Interstitial ordering on the pyrochlore lattice, with V₁, V₂, V₃′ and Y

The infinite pyrochlore lattice has sites (0,0,0), (1,1,0), (1,0,1), (0,1,1), repeated with periods (2,2,0), (2,0,2) and (0,2,2), with metric R² = x² + y² + z². Each site has an occupation n = 0 or 1, and H = Σ V nᵢnⱼ + Σ Y nᵢnⱼnₖnₗ, counting each pair once, with couplings labelled by symmetry class. The particles model guest atoms in the octahedral sites of a spinel framework, ignoring any lower symmetry of the host. Y acts on every image of the regular tetrahedron (0,0,0), (1,1,0), (1,0,1), (0,1,1) (1/2 per site).

class | R² | example | pairs per site
1 | 2 | (0,0,0) to (1,1,0) | 3
2 | 6 | (0,0,0) to (2,−1,1) | 6
3′ | 8 | (0,0,0) to (2,2,0), a site at its midpoint | 3

Bound the least energy per site E₀ at each filling θ from 0 to 1/2, for (V₁, V₂, V₃′, Y) = (8, 1, 1, 1).

With spatial averages θ = ⟨n⟩, P = ⟨nᵢnⱼ⟩ and U = ⟨nᵢnⱼnₖnₗ⟩, the energy per site is E = 3V₁P₁ + 6V₂P₂ + 3V₃′P₃′ + (1/2)YU. An inequality that holds in every state of a small cluster can be averaged over all the cluster's symmetry images. That makes it a linear constraint on these moments in any configuration, periodic or not. Below, a, b, c, … are the values on a cluster's sites, in order, and brackets give the classes of their pairs. Coexisting domains of two structures attain the chord between their points (θ, E). Kanamori's method proves a chord to be E₀ by writing E minus the chord as a sum of nonnegative terms.

For (8, 1, 1, 1), E = 24P₁ + 6P₂ + 3P₃′ + (1/2)U. A search of periodic cells suggests these structures, with moments (θ, P₁, P₂, P₃′, U):
I: the empty lattice; (0, 0, 0, 0, 0); E = 0
II: particles only where x + y − z ≡ 2 mod 8 (8-site cell); (1/8, 0, 0, 0, 0); E = 0
III: particles only at (0,0,0), (3,3,0), (0,5,1), (0,3,3), (0,1,5), with periods (2,0,2), (2,6,−4), (−2,6,4) (36-site cell); (5/36, 0, 0, 1/108, 0); E = 1/36
IV: particles only at (3,1,−2), (0,2,−2), (2,−2,0), (0,0,0), (−3,1,0), (5,1,0), (3,3,0), (−1,−2,1), (−1,2,1), (1,4,1), (−4,2,2), (0,−1,3), (2,1,3), (−1,4,3), (2,−1,5), (4,1,5), (0,0,12), with periods (8,2,2), (2,8,2), (2,2,8) (108-site cell); (17/108, 0, 1/54, 0, 0); E = 1/9
V: particles only where 3x + z ≡ 0 mod 6 (12-site cell); (1/6, 0, 0, 1/18, 0); E = 1/6
VI: particles only where x − y + z ≡ 2 mod 4 (4-site cell); (1/4, 0, 0, 1/4, 0); E = 3/4
VII: particles only where 3y + z ≡ 0, 2 mod 6 (12-site cell); (1/3, 1/18, 1/18, 2/9, 0); E = 7/3
VIII: particles only where 5y + z ≡ 0, 2, 7, 9 mod 10 (20-site cell); (2/5, 1/10, 1/10, 4/15, 0); E = 19/5
IX: particles only where x ≡ 0 mod 2 (4-site cell); (1/2, 1/6, 1/6, 1/2, 0); E = 13/2

Chord I–II is exact, as E = 24P₁ + 6P₂ + 3P₃′ + (1/2)U ≥ 0.
On the 7-site cluster a (2,1,−1), b (1,2,−1), c (0,0,0), d (1,1,0), e (2,2,0), f (1,0,1), g (0,1,1) [ab, ad, ae, bd, be, cd, cf, cg, de, df, dg, fg in class 1; ac, af, bc, bg, ef, eg in 2; ag, bf, ce in 3′], the integer N = a+b+c+d+e+f+g has ⟨N⟩ = 7θ and ⟨N²⟩ = 7θ + 24P₁ + 12P₂ + 6P₃′, so (N−1)(N−2) ≥ 0 gives L₁ = 1 − 7θ + 12P₁ + 6P₂ + 3P₃′ ≥ 0.
Chord II–III is not proved: E − (2θ − 2/7) = (2/7)L₁ + (144/7)P₁ + (30/7)P₂ + (15/7)P₃′ + (1/2)U ≥ 0 falls 1/28 short.
Chord III–IV is not proved: E − ((9/2)θ − 9/14) = (9/14)L₁ + (114/7)P₁ + (15/7)P₂ + (15/14)P₃′ + (1/2)U ≥ 0 falls 23/504 short, at moments (1/7, 0, 0, 0, 0) for which no structure was found.
Chord IV–V is not proved: E − (6θ − 6/7) = (6/7)L₁ + (96/7)P₁ + (6/7)P₂ + (3/7)P₃′ + (1/2)U ≥ 0 falls 1/42 short.
Chord V–VI is exact, as E − (7θ − 1) = L₁ + 12P₁ + (1/2)U ≥ 0.
On the regular tetrahedron a (0,0,0), b (1,1,0), c (1,0,1), d (0,1,1) [all pairs in class 1], N = a+b+c+d has ⟨N⟩ = 4θ and ⟨N²⟩ = 4θ + 12P₁, so (N−1)(N−2) ≥ 0 gives L₂ = 1 − 4θ + 6P₁ ≥ 0.
On the sites of L₁, N = a+b+c+2d+e+f+g has ⟨N⟩ = 8θ and ⟨N²⟩ = 10θ + 36P₁ + 12P₂ + 6P₃′, so (N−2)(N−3) ≥ 0 gives L₃ = 1 − 5θ + 6P₁ + 2P₂ + P₃′ ≥ 0.
Chord VI–VII is exact, as E − (19θ − 4) = L₂ + 3L₃ + (1/2)U ≥ 0.
On the sites of L₁, N = a+b+c+d+e+f+g has ⟨N⟩ = 7θ and ⟨N²⟩ = 7θ + 24P₁ + 12P₂ + 6P₃′, so (N−2)(N−3) ≥ 0 gives L₄ = 3 − 14θ + 12P₁ + 6P₂ + 3P₃′ ≥ 0.
Chord VII–VIII is exact, as E − (22θ − 5) = 2L₂ + L₄ + (1/2)U ≥ 0.
On the sites of L₁, N = a+b+c+2d+e+f+g has ⟨N⟩ = 8θ and ⟨N²⟩ = 10θ + 36P₁ + 12P₂ + 6P₃′, so (N−3)(N−4) ≥ 0 gives L₅ = 6 − 23θ + 18P₁ + 6P₂ + 3P₃′ ≥ 0.
Chord VIII–IX is exact, as E − (27θ − 7) = L₂ + L₅ + (1/2)U ≥ 0.

So at chemical potential μ the ground state has θ = 1/4 for 7 < μ < 19, θ = 1/3 for 19 < μ < 22 and θ = 2/5 for 22 < μ < 27. This leaves out the structures next to an unproved chord. A linear program at fixed θ also bounds E₀, starting from the range that the one-site moment leaves each term alone (Fréchet's inequalities). The table gives its bound at the θ of II, III, IV, V, VI, VII, VIII and IX as larger clusters are admitted, and the worst gap there, relative to the 57/32 by which IX beats a random arrangement with the same θ, which has E = 265/32.

θ | 1/8 | 5/36 | 17/108 | 1/6 | 1/4 | 1/3 | 2/5 | 1/2 | gap
each term alone (Fréchet) | 0 | 0 | 0 | 0 | 0 | 0 | 0 | 0 | 365%
plus L on ≤ 4 sites | 0 | 0 | 0 | 0 | 0 | 4/3 | 12/5 | 4 | 140%
plus L on ≤ 7 sites | 0 | 0 | 11/108 | 1/6 | 3/4 | 7/3 | 19/5 | 13/2 | 1.6%

The searches whose results were kept took 1 s.